BeB⁷⁺ at a bond length of 0.35: a two-sided bound from Temple's inequality, with a James–Coolidge function

Electrons 1 and 2 move around two fixed nuclei on the z axis: A, of charge 5, at z = −0.175, and B, of charge 4, at z = 0.175. The boron nucleus is A, not B. Electron 1's distances from them are a₁ and b₁, electron 2's are a₂ and b₂, u is the distance between the electrons, and ∇ acts on the coordinates of both. E is the ground-state energy. In atomic units, without the constant Coulomb energy between A and B,
  H = −∇²/2 + V, with V = −5/a₁ − 5/a₂ − 4/b₁ − 4/b₂ + 1/u.
The task is to bound E from both sides, without a basis set. Proved bounds are rounded outwards at each step, starting from unrounded values, and the window comes from the printed bounds.

Use the prolate spheroidal coordinates λ₁ = (a₁ + b₁)/0.35 and μ₁ = (a₁ − b₁)/0.35, let p₁ = λ₁² − μ₁², and likewise for electron 2, so that V = 1/u − 360λ₁/(7p₁) − 360λ₂/(7p₂) + 40μ₁/(7p₁) + 40μ₂/(7p₂). The ground state is unique and positive, so it is a function of λ₁, μ₁, λ₂, μ₂ and u that is symmetric in 1 and 2. With Δ = ∇²,
  |∇λ₁|² = 1600(λ₁² − 1)/(49p₁), |∇μ₁|² = 1600(1 − μ₁²)/(49p₁), |∇u|² = 2, Δλ₁ = 3200λ₁/(49p₁), Δμ₁ = −3200μ₁/(49p₁), Δu = 4/u,
  ∇λ₁·∇u = (λ₁(p₁ − λ₂² − μ₂² + 1600u²/49) + 2λ₂μ₁μ₂)/(2up₁),
  ∇μ₁·∇u = −(μ₁(−p₁ − λ₂² − μ₂² + 1600u²/49) + 2λ₁λ₂μ₂)/(2up₁),
and likewise with 1 and 2 exchanged. The other products of gradients are 0.

Let E₁ be the next level among states of this form. On these states (H − E)(H − E₁) ≥ 0, as no level lies between. For a trial state with mean ⟨H⟩ < E₁ and variance σ² = ⟨H²⟩ − ⟨H⟩², that gives
  ⟨H⟩ − σ²/(E₁ − ⟨H⟩) ≤ E ≤ ⟨H⟩ (Temple's inequality).
E₁ may be replaced by a proved lower bound that is still above ⟨H⟩, but not by a variational estimate, which is too high. So first bound E₁ from below.

Leaving out the repulsion can only lower each level, and leaves sums of two orbital energies. The two orbitals have opposite angular momenta about the axis, and a larger angular momentum costs more. The lowest such state of this form is 1σ², and every other is at least as high as 1σ2σ or 1π².

To bound the orbital energies from below, let T = (k² − ∇²)/2 for one electron, and let −U be its attraction to the nuclei. By the Birman–Schwinger principle, it has as many levels below −k²/2 as kT⁻¹U has eigenvalues above k. For one nucleus of charge Z, that operator's eigenvalues are Z/n, and its eigenfunctions are the Sturmians of shell n, which are hydrogen-like orbitals that all have the exponent k. Keep the shells n ≤ N on each nucleus, and raise its other eigenvalues to Z/(N + 1). The result is the constant 9/(N + 1) plus an operator of finite rank, whose eigenvalues come from the Sturmians' overlaps, such as (1 + kR) exp(−kR) for two 1s Sturmians a distance R apart. Solving for k, separately for each parity in x and y, gives these lower bounds:
  orbital | N = 1 | N = 2 | N = 3
  1σ | −27.40 | −25.64 | −25.30
  2σ | −17.02 | −13.79 | −13.13
  1π | −10.13 | −9.24 | −9.13
Those for N = 3 were verified in interval arithmetic. They give −38.43 for 1σ2σ and −18.26 for 1π², which proves E₁ ≥ −38.43.

Now take ψ = P exp(−S), with P a polynomial and S = α(λ₁ + λ₂) + β(μ₁ + μ₂). Then
  Hψ = (WP + ∇S·∇P − ΔP/2) exp(−S), with W = V + ΔS/2 − |∇S|²/2.
If every term of P has a factor 1 + u/2 or u², the pole 1/u cancels. The variance is the mean square of Hψ/ψ − ⟨H⟩, the deviation of the local energy. The tables of regions show where that is large, but do not steer the search. Each round screens the unused terms in a fixed list of 46, with rough integrals and exponents. It shortlists the three that look best and, at random, up to three that look poorer, optimizes these more accurately, and keeps whichever gives the least σ². From round 4 on, it also keeps the runner-up, not counting near-ties, if that cuts σ² by a further 12% or so. For each state that is kept, P is optimized again after S is rounded. These rounds are only computed, and the last state is then treated rigorously.

Start with S = 1.13(λ₁ + λ₂) + 0.51(μ₁ + μ₂) and P = 1 + u/2.
Then ⟨H⟩ ≈ −45.86 and σ² ≈ 52. Temple's correction is about 52/7.4 ≈ 7.0.

Round 1. Of five regions, which may overlap, these have the largest shares of the variance:
  region | probability | share of σ² | mean deviation there
  u < 0.2 | 13% | 15% | 1
  an electron within 0.05 of a nucleus | 3% | 50% | −12
  μ₁μ₂ < −0.4 | 8% | 35% | −9
With the parameters that minimize σ² for each shortlisted term:
  term | its coefficient | ⟨H⟩ | σ²
  (1 + u/2)(μ₁² + μ₂²) | 0.29 | −46.74 | 2.16
  (1 + u/2)(λ₁μ₂² + λ₂μ₁²) | 0.13 | −46.68 | 11.3
  (1 + u/2)(λ₁μ₁² + λ₂μ₂²) | 0.26 | −46.60 | 12.0
  u² | no gain (meaning under about 1%)
Keep (1 + u/2)(μ₁² + μ₂²). Rounded, S = 1.14(λ₁ + λ₂) + 0.2(μ₁ + μ₂) and P = (1 + u/2)(1 + 0.3(μ₁² + μ₂²)).
Then ⟨H⟩ ≈ −46.75 and σ² ≈ 2.2. Temple's correction is about 2.2/8.3 ≈ 0.27.

Round 2. Of five regions, which may overlap, these have the largest shares of the variance:
  region | probability | share of σ² | mean deviation there
  u < 0.2 | 11% | 29% | −1.3
  an electron within 0.05 of a nucleus | 4% | 21% | 0.6
  μ₁μ₂ > 0.4 | 12% | 21% | −0.7
With the parameters that minimize σ² for each shortlisted term:
  term | its coefficient | ⟨H⟩ | σ²
  u² | −0.34 | −46.76 | 1.37
  (1 + u/2)(λ₁μ₁ + λ₂μ₂) | no gain
  u²(λ₁ + λ₂) | −0.049 | −46.76 | 1.64
  u³ | −0.26 | −46.76 | 1.76
Keep u². Rounded, S = 1.12(λ₁ + λ₂) + 0.2(μ₁ + μ₂) and P = (1 + u/2)(1 + 0.3(μ₁² + μ₂²)) − 0.3u².
Then ⟨H⟩ ≈ −46.76 and σ² ≈ 1.4. Temple's correction is about 1.4/8.3 ≈ 0.17.

Round 3. Of five regions, which may overlap, these have the largest shares of the variance:
  region | probability | share of σ² | mean deviation there
  u < 0.2 | 12% | 26% | −0.7
  an electron within 0.05 of a nucleus | 4% | 32% | 0.2
  μ₁μ₂ > 0.4 | 12% | 24% | −0.1
With the parameters that minimize σ² for each shortlisted term:
  term | its coefficient | ⟨H⟩ | σ²
  (1 + u/2)(μ₁³ + μ₂³) | 0.019 | −46.77 | 1.19
  (1 + u/2)(λ₁ + λ₂) | 0.062 | −46.76 | 1.27
  (1 + u/2)(μ₁ + μ₂) | −0.028 | −46.76 | 1.33
  u²(μ₁ + μ₂) | 0.054 | −46.76 | 1.33
  u²(μ₁³ + μ₂³) | 0.071 | −46.77 | 1.24
  μ₁μ₂u² | −0.18 | −46.77 | 1.24
Keep (1 + u/2)(μ₁³ + μ₂³). Rounded, S = 1.12(λ₁ + λ₂) + 0.22(μ₁ + μ₂) and P = (1 + u/2)(1 + 0.3(μ₁² + μ₂²) + 0.02(μ₁³ + μ₂³)) − 0.3u².
Then ⟨H⟩ ≈ −46.76 and σ² ≈ 1.2. Temple's correction is about 1.2/8.3 ≈ 0.14.

Round 4. Of five regions, which may overlap, these have the largest shares of the variance:
  region | probability | share of σ² | mean deviation there
  u < 0.2 | 12% | 29% | −0.6
  an electron within 0.05 of a nucleus | 4% | 31% | within ±0.05
  μ₁μ₂ > 0.4 | 12% | 31% | within ±0.05
With the parameters that minimize σ² for each shortlisted term:
  term | its coefficient | ⟨H⟩ | σ²
  (1 + u/2)(λ₁μ₁μ₂ + λ₂μ₁μ₂) | −0.0081 | −46.77 | 1.15
  (1 + u/2)(λ₁³ + λ₂³) | no gain
  u²(λ₁μ₁ + λ₂μ₂) | no gain
  λ₁λ₂u² | no gain
  μ₁μ₂u² | −0.18 | −46.77 | 1.06
  u²(λ₁μ₁μ₂ + λ₂μ₁μ₂) | −0.024 | −46.77 | 1.14
Keep μ₁μ₂u². Rounded, S = 1.12(λ₁ + λ₂) + 0.22(μ₁ + μ₂) and P = (1 + u/2)(1 + 0.3(μ₁² + μ₂²) + 0.02(μ₁³ + μ₂³)) − 0.34u² − 0.2μ₁μ₂u².
Then ⟨H⟩ ≈ −46.77 and σ² ≈ 1.1. Temple's correction is about 1.1/8.3 ≈ 0.13.

Round 5. Of five regions, which may overlap, these have the largest shares of the variance:
  region | probability | share of σ² | mean deviation there
  u < 0.2 | 12% | 28% | −0.3
  an electron within 0.05 of a nucleus | 4% | 32% | 0.4
  μ₁μ₂ > 0.4 | 12% | 27% | within ±0.05
With the parameters that minimize σ² for each shortlisted term:
  term | its coefficient | ⟨H⟩ | σ²
  u²(λ₁μ₁² + λ₂μ₂²) | −0.045 | −46.769 | 0.965
  u²(μ₁² + μ₂²) | −0.10 | −46.768 | 0.942
  u²(μ₁³ + μ₂³) | 0.033 | −46.767 | 1.04
One more, within 2% of the best, is left out of the table.
Keep u²(μ₁² + μ₂²). Rounded, S = 1.12(λ₁ + λ₂) + 0.22(μ₁ + μ₂) and P = (1 + u/2)(1 + 0.3(μ₁² + μ₂²) + 0.02(μ₁³ + μ₂³)) − 0.3u² − 0.2μ₁μ₂u² − 0.09u²(μ₁² + μ₂²).
Then ⟨H⟩ ≈ −46.769 and σ² ≈ 0.97. Temple's correction is about 0.97/8.3 ≈ 0.12.

Round 6. With the parameters that minimize σ² for each shortlisted term:
  term | its coefficient | ⟨H⟩ | σ²
  (1 + u/2)(λ₁μ₁² + λ₂μ₂²) | −0.018 | −46.769 | 0.887
  λ₁λ₂(1 + u/2) | no gain
  μ₁μ₂u³ | 0.25 | −46.769 | 0.914
One more, within 2% of the best, is left out of the table.
Keep (1 + u/2)(λ₁μ₁² + λ₂μ₂²). Rounded, S = 1.11(λ₁ + λ₂) + 0.22(μ₁ + μ₂) and P = (1 + u/2)(1 + 0.32(μ₁² + μ₂²) + 0.02(μ₁³ + μ₂³) − 0.02(λ₁μ₁² + λ₂μ₂²)) − 0.3u² − 0.2μ₁μ₂u² − 0.09u²(μ₁² + μ₂²).
Then ⟨H⟩ ≈ −46.768 and σ² ≈ 0.91. Temple's correction is about 0.91/8.3 ≈ 0.11.

Round 7. Of five regions, which may overlap, these have the largest shares of the variance:
  region | probability | share of σ² | mean deviation there
  u < 0.2 | 12% | 31% | −0.4
  an electron within 0.05 of a nucleus | 4% | 35% | −0.1
  μ₁μ₂ > 0.4 | 12% | 29% | −0.2
With the parameters that minimize σ² for each shortlisted term:
  term | its coefficient | ⟨H⟩ | σ²
  (1 + u/2)(μ₁²μ₂ + μ₁μ₂²) | −0.0094 | −46.769 | 0.864
  (1 + u/2)(λ₁μ₂² + λ₂μ₁²) | no gain
  u²(λ₁μ₁μ₂ + λ₂μ₁μ₂) | 0.052 | −46.769 | 0.844
  u²(λ₁λ₂μ₁ + λ₁λ₂μ₂) | no gain
  (1 + u/2)(λ₁μ₁ + λ₂μ₂) | no gain
  μ₁μ₂u³ | 0.23 | −46.769 | 0.861
Keep u²(λ₁μ₁μ₂ + λ₂μ₁μ₂). Rounded, S = 1.11(λ₁ + λ₂) + 0.22(μ₁ + μ₂) and P = (1 + u/2)(1 + 0.32(μ₁² + μ₂²) + 0.02(μ₁³ + μ₂³) − 0.02(λ₁μ₁² + λ₂μ₂²)) − 0.3u² − 0.5μ₁μ₂u² − 0.09u²(μ₁² + μ₂²) + 0.05u²(λ₁μ₁μ₂ + λ₂μ₁μ₂).
Then ⟨H⟩ ≈ −46.769 and σ² ≈ 0.87. Temple's correction is about 0.87/8.3 ≈ 0.10.

Round 8. With the parameters that minimize σ² for each shortlisted term:
  term | its coefficient | ⟨H⟩ | σ²
  u³ | 0.17 | −46.769 | 0.798
  u⁴(μ₁ + μ₂) | no gain
Two more, within 2% of the best, are left out of the table.
Keep u³. Rounded, S = 1.11(λ₁ + λ₂) + 0.22(μ₁ + μ₂) and P = (1 + u/2)(1 + 0.31(μ₁² + μ₂²) + 0.02(μ₁³ + μ₂³) − 0.01(λ₁μ₁² + λ₂μ₂²)) − 0.45u² − 0.5μ₁μ₂u² − 0.09u²(μ₁² + μ₂²) + 0.07u²(λ₁μ₁μ₂ + λ₂μ₁μ₂) + 0.2u³.
Then ⟨H⟩ ≈ −46.768 and σ² ≈ 0.83. Temple's correction is about 0.83/8.3 ≈ 0.10.

Round 9. Of five regions, which may overlap, these have the largest shares of the variance:
  region | probability | share of σ² | mean deviation there
  u < 0.2 | 12% | 31% | −0.1
  an electron within 0.05 of a nucleus | 4% | 36% | −0.2
  μ₁μ₂ > 0.4 | 12% | 34% | −0.1
With the parameters that minimize σ² for each shortlisted term:
  term | its coefficient | ⟨H⟩ | σ²
  (1 + u/2)(λ₁² + λ₂²) | −0.0043 | −46.770 | 0.758
  (1 + u/2)(μ₁²μ₂ + μ₁μ₂²) | −0.0098 | −46.769 | 0.774
  μ₁μ₂u³ | no gain
One more, within 2% of the best, is left out of the table.
Keep (1 + u/2)(λ₁² + λ₂²). Rounded, S = 1.1(λ₁ + λ₂) + 0.22(μ₁ + μ₂) and P = (1 + u/2)(1 + 0.31(μ₁² + μ₂²) + 0.02(μ₁³ + μ₂³) − 0.02(λ₁μ₁² + λ₂μ₂²) − 0.004(λ₁² + λ₂²)) − 0.45u² − 0.5μ₁μ₂u² − 0.1u²(μ₁² + μ₂²) + 0.07u²(λ₁μ₁μ₂ + λ₂μ₁μ₂) + 0.2u³.
Then ⟨H⟩ ≈ −46.770 and σ² ≈ 0.79. Temple's correction is about 0.79/8.3 ≈ 0.095.

Round 10. With the parameters that minimize σ² for each shortlisted term:
  term | its coefficient | ⟨H⟩ | σ²
  u²(μ₁³ + μ₂³) | no gain
  (1 + u/2)(λ₁μ₂² + λ₂μ₁²) | −0.011 | −46.770 | 0.733
  (1 + u/2)(λ₁ + λ₂) | 0.076 | −46.770 | 0.705
  u²(λ₁μ₁² + λ₂μ₂²) | 0.042 | −46.771 | 0.736
Keep (1 + u/2)(λ₁ + λ₂). Rounded, S = 1.14(λ₁ + λ₂) + 0.22(μ₁ + μ₂) and P = (1 + u/2)(1 + 0.36(μ₁² + μ₂²) + 0.02(μ₁³ + μ₂³) − 0.02(λ₁μ₁² + λ₂μ₂²) − 0.01(λ₁² + λ₂²) + 0.07(λ₁ + λ₂)) − 0.6u² − 0.6μ₁μ₂u² − 0.07u²(μ₁² + μ₂²) + 0.09u²(λ₁μ₁μ₂ + λ₂μ₁μ₂) + 0.3u³.
Then ⟨H⟩ ≈ −46.770 and σ² ≈ 0.72. Temple's correction is about 0.72/8.3 ≈ 0.087.

Round 11. Of five regions, which may overlap, these have the largest shares of the variance:
  region | probability | share of σ² | mean deviation there
  u < 0.2 | 12% | 33% | 0.1
  an electron within 0.05 of a nucleus | 4% | 36% | within ±0.05
  μ₁μ₂ > 0.4 | 12% | 37% | −0.2
With the parameters that minimize σ² for each shortlisted term:
  term | its coefficient | ⟨H⟩ | σ²
  (1 + u/2)(μ₁²μ₂ + μ₁μ₂²) | −0.012 | −46.771 | 0.677
  (1 + u/2)(λ₁³ + λ₂³) | 0.0023 | −46.771 | 0.684
  (1 + u/2)(λ₁μ₂² + λ₂μ₁²) | 0.041 | −46.771 | 0.649
  u²(λ₁μ₁² + λ₂μ₂²) | no gain
  u³(μ₁²μ₂ + μ₁μ₂²) | no gain
  (1 + u/2)(λ₁²μ₂ + λ₂²μ₁) | no gain
Keep (1 + u/2)(λ₁μ₂² + λ₂μ₁²). Rounded, S = 1.22(λ₁ + λ₂) + 0.22(μ₁ + μ₂) and P = (1 + u/2)(1 + 0.38(μ₁² + μ₂²) + 0.03(μ₁³ + μ₂³) + 0.01(λ₁μ₁² + λ₂μ₂²) − 0.01(λ₁² + λ₂²) + 0.22(λ₁ + λ₂) + 0.04(λ₁μ₂² + λ₂μ₁²)) − 0.9u² − μ₁μ₂u² − 0.1u²(μ₁² + μ₂²) + 0.14u²(λ₁μ₁μ₂ + λ₂μ₁μ₂) + 0.4u³.
Then ⟨H⟩ ≈ −46.771 and σ² ≈ 0.67. Temple's correction is about 0.67/8.3 ≈ 0.081.
One more round still finds a gain, but only 11 rounds were planned, so stop here.

For the last state kept, Neumann's expansion of 1/u reduces the integrals to one dimension, where they were enclosed in interval arithmetic. One term of (Hψ)² has a factor 1/u², which that expansion can't treat. It is the square of a vector's component along the line between the electrons, and where they are close it was bounded by the whole vector's square, which adds a little to the variance. The result is ⟨H⟩ ≈ −46.77104 and σ² ≤ 0.669. Temple's correction is at most 0.669/8.34 ≤ 0.0803, which proves −46.8514 ≤ E ≤ −46.7710, a window of 0.080.